Quantum bond vibrations in a C₂₁H₁₃⁺ skeleton with five six-membered rings

In a Su–Schrieffer–Heeger model without Coulomb terms, 20 π electrons in all, each of spin ½, move on 21 carbon atoms, bonded along 1–2–3–4–5–6–1, 2–13–12–11–10–3, 4–7–8–9–10, 8–17–16–15–14–9, 15–21–20–19–18–16. The one-electron matrix h has −t on each of the 25 bonds, and each t is the coordinate of its own untruncated oscillator, with the potential (t − 1)²/κ and the quantum ω. In units of an unstrained bond's hopping, κ = 0.4 and ω = 0.2. Enclose the ground energy E, counted from the free oscillators' zero-point energy.

Bounds are rounded outwards (lower ones down, upper ones up), and both terms of a bond's energy are rounded so as to lower it. The tables' gaps come from the printed numbers.

At t = 1, det(x + h) = x(x − 1)³(x + 1)³(x¹⁴ − 22x¹² + 194x¹⁰ − 881x⁸ + 2194x⁶ − 2915x⁴ + 1791x² − 305). The occupied Hückel levels are −2.546, −2.262, −1.841, −1.759, −1.369, −1.335, −1.000, −1.000, −1.000, −0.512, which before rounding give −29.249. A Lewis structure that doubles 2–13, 3–10, 4–7, 5–6, 8–17, 9–14, 11–12, 15–21, 16–18, 19–20, at t = 1.4, gives E ≤ −10·2.4 = −24.

At any geometry the electrons' energy is at least −tr|X| − μ, with X = h − μ, and tr|X| ≤ tr(A + XA⁻¹X)/2 for every matrix A > 0. That is quadratic in the t's, so H lies above a set of softened harmonic oscillators. For μ = 0 and a diagonal A, each atom adds −A/2. A bond gains −ct², with c the mean of 1/A on its two atoms, and its ground energy is −c/(1 − κc) + (ω/2)(√(1 − κc) − 1).
A = 2, as in McClelland's bound, gives E ≥ −21·1 − 25(0.625 + 0.0106) = −36.89. Better, take A = 1.8 on the 13 atoms with two bonds and 2.2 on the eight atoms with three bonds:
seven bonds of type 2–2: c = 5/9, 1 − κc = 7/9, energy −0.7143 − 0.0119
twelve bonds of type 2–3: c = 50/99, 1 − κc = 79/99, energy −0.633 − 0.0107
six bonds of type 3–3: c = 5/11, 1 − κc = 9/11, energy −0.5556 − 0.0096
So E ≥ −(13·1.8 + 8·2.2)/2 − 7·0.7262 − 12·0.6437 − 6·0.5652 = −36.699.

From above, relaxing the bonds to t = 1 + κp, with p the bond order, moves the levels to −3.11, −2.78, −2.27, −2.19, −1.70, −1.67, −1.25, −1.24, −1.21, −0.67, at an elastic cost of 3.487. From the unrounded levels, that determinant gives E ≤ −32.730, and mixing in states with one phonon and one electron–hole pair gives E ≤ −32.834 (50 ms). The unrounded levels' HOMO–LUMO gap goes from 0.512 to 0.674. The tables give upper minus lower bound relative to the upper bound's gain over Hückel, here 3.585. The choice A = |X|, with μ at the Fermi level, makes the inequality exact at one geometry. At the relaxed one its diagonal is 1.58, 1.98, 1.91, 1.98, 1.58, 1.70, 1.50, 1.98, 1.92, 1.93, 1.60, 1.70, 1.59, 1.56, 1.96, 1.98, 1.52, 1.61, 1.68, 1.67, 1.62. The first two rows are worked above, and each later bound is a separate certificate with a full matrix A.
A | E ≥ | gap
a number | −36.89 | 113%
by number of bonds | −36.699 | 108%
|X| with every t ≈ 1.23 | −33.223 | 11%
|X| at the relaxed geometry | −33.188 | 9.9%
optimized (60 ms) | −33.169 | 9.3%

At the relaxed geometry the comparison potential touches the true one and is convex, so for classical nuclei that geometry is the global minimum (to 10⁻⁶ in energy). The optimized A leaves frequencies of 0.74 to 0.90 times ω. Against the determinant it loses 0.439, 3.6% of that in the potential's minimum and 96.4% in zero-point energy, while the phonon admixture gains 0.104. Uncertified:
bonds | Hückel p | relaxed t | mean t in the lower bound
1–2, 2–13, 3–10 | 0.55 | 1.22 | 1.22
1–6 | 0.67 | 1.27 | 1.27
2–3 | 0.53 | 1.21 | 1.21
3–4 | 0.49 | 1.19 | 1.19
4–5, 7–8, 15–21 | 0.56 | 1.22 | 1.22
4–7 | 0.58 | 1.23 | 1.23
5–6 | 0.66 | 1.27 | 1.26
8–9 | 0.48 | 1.19 | 1.19
8–17 | 0.59 | 1.24 | 1.23
9–10 | 0.43 | 1.17 | 1.17
9–14 | 0.67 | 1.27 | 1.26
10–11 | 0.61 | 1.25 | 1.24
11–12 | 0.65 | 1.26 | 1.26
12–13 | 0.69 | 1.28 | 1.27
14–15 | 0.57 | 1.23 | 1.22
15–16 | 0.49 | 1.20 | 1.20
16–17 | 0.60 | 1.24 | 1.24
16–18 | 0.54 | 1.21 | 1.21
18–19 | 0.73 | 1.30 | 1.29
19–20 | 0.60 | 1.23 | 1.23
20–21 | 0.72 | 1.29 | 1.29

one change | range of relaxed t | E ≥, relaxed A | E ≥, optimized A | E ≤ | gap
ω = 0.03 | as above | −32.800 | −32.799 | −32.747 | 1.5%
ω = 0.3 | as above | −33.417 | −33.377 | −32.878 | 14%
ω = 0.5 | as above | −33.874 | −33.777 | −32.955 | 22%
ω = 1 | as above | −35.018 | −34.714 | −33.107 | 42%
κ = 0.1 | 1.04 to 1.07 | −30.243 | −30.242 | −30.148 | 10%
κ = 0.2 | 1.08 to 1.15 | −31.231 | −31.225 | −31.046 | 10%
κ = 0.3 | 1.13 to 1.22 | −32.212 | −32.200 | −31.941 | 9.6%
κ = 1.2 | 1.45 to 1.95 | unstable | −40.792 | −39.947 | 7.9%
κ = 1.5 | 1.54 to 2.21 | unstable | −43.625 | −42.609 | 7.6%